Delsarte–Yudin and Cohn–Woo three-point bounds for 33 axes on ℝP⁸ with the frame potential (1 − r²)³

N = 33 undirected axes in ℝ⁹ act as classical particles. Two at an angle θ have the distance r = sin θ. The energy E sums (1 − r²)³ over all 528 pairs, and E₀ is its minimum.

Bounds are rounded outwards (lower ones down, upper ones up). The percentages that pairs and triples leave or close come from the printed bounds.

With t = cos²θ, a pair has f(t) = t³. The zonal polynomials of ℝP⁸ are P₁ = (9t − 1)/8, P₂ = (143t² − 66t + 3)/80, P₃ = (221t³ − 195t² + 39t − 1)/64, P₄ = (969t⁴ − 1292t³ + 510t² − 60t + 1)/128, … By the addition theorem, each structure factor S_k = 1 + (2/33) Σ_pairs P_k(t) is a sum of squares. For h = Σ c_k P_k,
E = 544.5 c₀ − 16.5 h(1) + Σ_pairs (f − h) + 16.5 Σ_(k≥1) c_k S_k,
so E₀ ≥ 544.5 c₀ − 16.5 h(1) if h ≤ f and c₁, c₂, … ≥ 0.

Where should h touch f? The uniform moments are ⟨t^j⟩ = 1/9, 1/33, … If S₁ to S_m vanished, a particle's 32 partners would have Σ t^j = 33⟨t^j⟩ − 1 = 8/3, 0, … up to j = m. Rule m, the Gauss or Radau quadrature for these sums, puts w partners at each root t of a polynomial. As f's derivatives are nonnegative, its Hermite interpolant there is an h ≤ f. Each has c_k ≥ 0, and proves E₀ ≥ 16.5 Σ w f. The last column is the rule's own 1 + Σ w P_(m+1)(t), which no real configuration can make negative. All entries are calculated from the unrounded t and w.
m | polynomial | t (w) | f(t) | lower bound | S_(m+1)
1 | 12t − 1 | 1/12 (32) | 0.0005787 | 0.305 | 0.40
At m = 2, the rule has a root outside (0, 1). Rule 1 has S₃ = 1.5, S₄ = 0.71, S₅ = 1.1, S₆ = 0.97, S₇ = 0.98, and nothing negative up to k = 12, so by duality those degrees add nothing.

The tangent at t = 0.08 is, to 6 decimals,
h = 0.000512 + 0.0192(t − 0.08)
= −0.001024 + 0.0192t
= 0.001109 + 0.017067 P₁.
Here f − h = (t − 0.08)² f⁽²⁾(ξ)/2 ≥ 0, h(1) = 0.018176 and E₀ ≥ 0.30.

Rule 1 needs equiangular axes with Σ_z (x·z)(z·y) = (11/3) x·y. Among the 31 triangles on a pair, positive minus negative products of cosines would number (5/3)/√t = 5.7735, so 18.3868 would be positive, which isn't an integer. About one particle, each of its partners would see others at azimuthal cosines 0.224 (×18.387), −0.406 (×12.613), so (from the unrounded values) their structure factors on S⁷ would start 0, 0, 0.52, 0.36, 1.63, 1.48.

For three distinct particles x, y, z let u = x·y, v = x·z, p = y·z − uv and q = (1 − u²)(1 − v²). The zonal polynomials of the azimuths about x become Q₀ = 1, Q₁ = p, Q₂ = (8p² − q)/7, Q₃ = (10p³ − 3pq)/7, Q₄ = (40p⁴ − 20p²q + q²)/21, Q₅ = (56p⁵ − 40p³q + 5pq²)/21, … Averaged over triples, for i, j of the parity of k, M_k[i, j] = 31⟨u^i v^j Q_k⟩ + ⟨u^(i+j) (1 − u²)^k⟩ is positive semidefinite, by the same addition theorem, and the Gram determinant requires q ≥ p². A semidefinite program adds this up to total degree D, and interval arithmetic verifies its bound.
D | moments | nearest shells t (w) with w > 0.06, uncertified | lower bound | seconds
8 | 14 | 0.08 (32) | no gain | 0.4
12 | 33 | 0.08 (32) | no gain | 0.9
16 | 63 | 0.08 (32) | no gain | 3.0
20 | 107 | 0.08 (32) | no gain | 11

The best of 1000 numerical descents has, numerically, 6 kinds of site (12 + 6 + 6 + 4 + 3 + 2), with t from 0.006 to 0.152. Its verified energy gives 0.305 ≤ E₀ ≤ 0.423. Pairs alone leave 28% of the upper bound. Triples close 0% of that at D = 8, 0% at D = 12, 0% at D = 16 and 0% at D = 20, leaving 28%.